Heisenberg triangular-lattice fragment of seven spins with a staggered mode

With Pauli matrices X, Y, Z, and no cut-off on the quanta, whose energy is the unit,
H = h + a†a + gV(a + a†), g = 0.3,
h = 0.25(X₁X₂ + Y₁Y₂ + Z₁Z₂ + X₂X₃ + Y₂Y₃ + Z₂Z₃ + X₂X₄ + Y₂Y₄ + Z₂Z₄ + X₃X₄ + Y₃Y₄ + Z₃Z₄ + X₄X₅ + Y₄Y₅ + Z₄Z₅ + X₄X₆ + Y₄Y₆ + Z₄Z₆ + X₅X₆ + Y₅Y₆ + Z₅Z₆ + X₅X₇ + Y₅Y₇ + Z₅Z₇),
V = Z₁ − Z₂ + Z₃ + Z₄ − Z₅ − Z₆ + Z₇.
Enclose the lowest energy E.

Bounds are rounded outwards (lower ones down, upper ones up). Gaps come from the printed numbers.

h has the lowest level −2.673. With |A|² = A†A, dropping |a + gV|² leaves h − 0.09V² ≥ −5.747, where
V² = 7 − 2(Z₁Z₂ − Z₁Z₃ − Z₁Z₄ + Z₁Z₅ + Z₁Z₆ − Z₁Z₇ + Z₂Z₃ + Z₂Z₄ − Z₂Z₅ − Z₂Z₆ + Z₂Z₇ − Z₃Z₄ + Z₃Z₅ + Z₃Z₆ − Z₃Z₇ + Z₄Z₅ + Z₄Z₆ − Z₄Z₇ − Z₅Z₆ + Z₅Z₇ + Z₆Z₇).
The bound ignores the commutators
C = [h, V] = i(X₁Y₂ − Y₁X₂ − X₂Y₃ + Y₂X₃ − X₂Y₄ + Y₂X₄ + X₄Y₅ − Y₄X₅ + X₄Y₆ − Y₄X₆ − X₅Y₇ + Y₅X₇),
D = [V, C] = −4(X₁X₂ + Y₁Y₂ + X₂X₃ + Y₂Y₃ + X₂X₄ + Y₂Y₄ + X₄X₅ + Y₄Y₅ + X₄X₆ + Y₄Y₆ + X₅X₇ + Y₅Y₇),
C†C = 12 − 2(Z₁Z₂ − X₁X₃ − Y₁Y₃ − X₁X₄ − Y₁Y₄ + Z₂Z₃ + Z₂Z₄ − X₂X₅ − Y₂Y₅ − X₂X₆ − Y₂Y₆ − X₃X₄ − Y₃Y₄ + Z₄Z₅ + Z₄Z₆ − X₄X₇ − Y₄Y₇ − X₅X₆ − Y₅Y₆ + Z₅Z₇) + 2(X₁Y₂X₄Y₅ − X₁Y₂Y₄X₅ − Y₁X₂X₄Y₅ + Y₁X₂Y₄X₅ + X₁Y₂X₄Y₆ − X₁Y₂Y₄X₆ − Y₁X₂X₄Y₆ + Y₁X₂Y₄X₆ − X₁Y₂X₅Y₇ + X₁Y₂Y₅X₇ + Y₁X₂X₅Y₇ − Y₁X₂Y₅X₇ − X₂Y₃X₄Y₅ + X₂Y₃Y₄X₅ + Y₂X₃X₄Y₅ − Y₂X₃Y₄X₅ − X₂Y₃X₄Y₆ + X₂Y₃Y₄X₆ + Y₂X₃X₄Y₆ − Y₂X₃Y₄X₆ + X₂Y₃X₅Y₇ − X₂Y₃Y₅X₇ − Y₂X₃X₅Y₇ + Y₂X₃Y₅X₇ + X₂Y₄X₅Y₇ − X₂Y₄Y₅X₇ − Y₂X₄X₅Y₇ + Y₂X₄Y₅X₇ − X₄X₅Y₆Y₇ + X₄Y₅Y₆X₇ + Y₄X₅X₆Y₇ − Y₄Y₅X₆X₇).

Eigenstates have ⟨[H, Va]⟩ = ⟨(C − V)a − gV²⟩ = 0. Adding cg times this and its adjoint turns the square into |a + g(1 − c)V − gcC|², and leaves h − g²[(1 + c²)V² − c(1 − c)D + c²C†C]. Its lowest level, a lower bound on E for any c, is at least −5.731 at c = 0.02, −5.725 at 0.03, −5.718 at 0.05, −5.729 at 0.1 and −5.778 at 0.15 (near the best of eleven values tried, 90 ms in all). For c = 0.05 the operator is
h − 0.090225V² + 0.004275D − 0.000225C†C.

The adiabatic bound works with the coordinate q = (a + a†)/2 instead. The zero-point energy of an oscillator of frequency κ gives a†a ≥ (1 − κ²)q² − (1 − κ)/2, and what is left can be minimized at each q. The lowest level of h + 0.6qV is concave in q, so it lies above its chords, and its slope is at most 4.2 in size. At q = 0, ±0.4, …, ±2.8 it is at least −2.674, −3.465, −4.88, −6.431, −8.033, −9.661, −11.304, −12.956. With κ = 0.05 the worst piece is −1.446 − 4.1075q + 0.9975q² − 0.475, at q ≈ 2.059, so E ≥ −6.150. A finer and wider grid gives −6.149 at κ = 0.05, and a coherent state at q = 2 gives E ≤ −5.660.

Ritz gives −3.386 with 1 quantum, −4.123 with 2, −5.005 with 4, −5.596 with 8 and −5.672835 with 16. From below, E ≥ x if every 128×128 pivot Fₙ = h + n − x − (n + 1)g²VFₙ₊₁⁻¹V is positive, where a completed square shows Fₙ ≥ n/2 for large n. With that and Ritz at 35 quanta, E is in [−5.6728600, −5.6728599] (0.5 s). Relative to the shift from h's level (≈ 3.00) the gaps are 2.5% (square), 1.5% (commutator) and 16% (adiabatic).

uncertified means | h | V² | D | C†C
lowest level at c = 0 | −1.61 | 45.93 | 10.59 | 22.80
at c = 0.05 | −1.57 | 46.34 | 9.88 | 23.00
Ritz state, with ⟨a†a⟩ ≈ 4.2 | −1.48 | 47.07 | 8.31 | 23.90

As g varies, with the lower bounds on the left:
g | square | commutator (c) | adiabatic (κ) | E | coherent state
0.075 | −2.737 | −2.722 (0.25) | −2.787 (0.8) | [−2.707, −2.706] | −2.674
0.15 | −3.032 | −2.984 (0.2) | −3.241 (0.3) | [−2.912, −2.911] | −2.824
0.225 | −4.010 | −3.970 (0.1) | −4.357 (0.1) | [−3.909, −3.908] | −3.884
0.3 | −5.747 | −5.718 (0.05) | −6.149 (0.05) | [−5.673, −5.672] | −5.660
0.45 | −11.090 | −11.073 (0.03) | −11.545 (0.05) | [−11.048, −11.047] | −11.044
0.6 | −18.738 | −18.728 (0.02) | −19.212 (0) | [−18.713, −18.712] | −18.707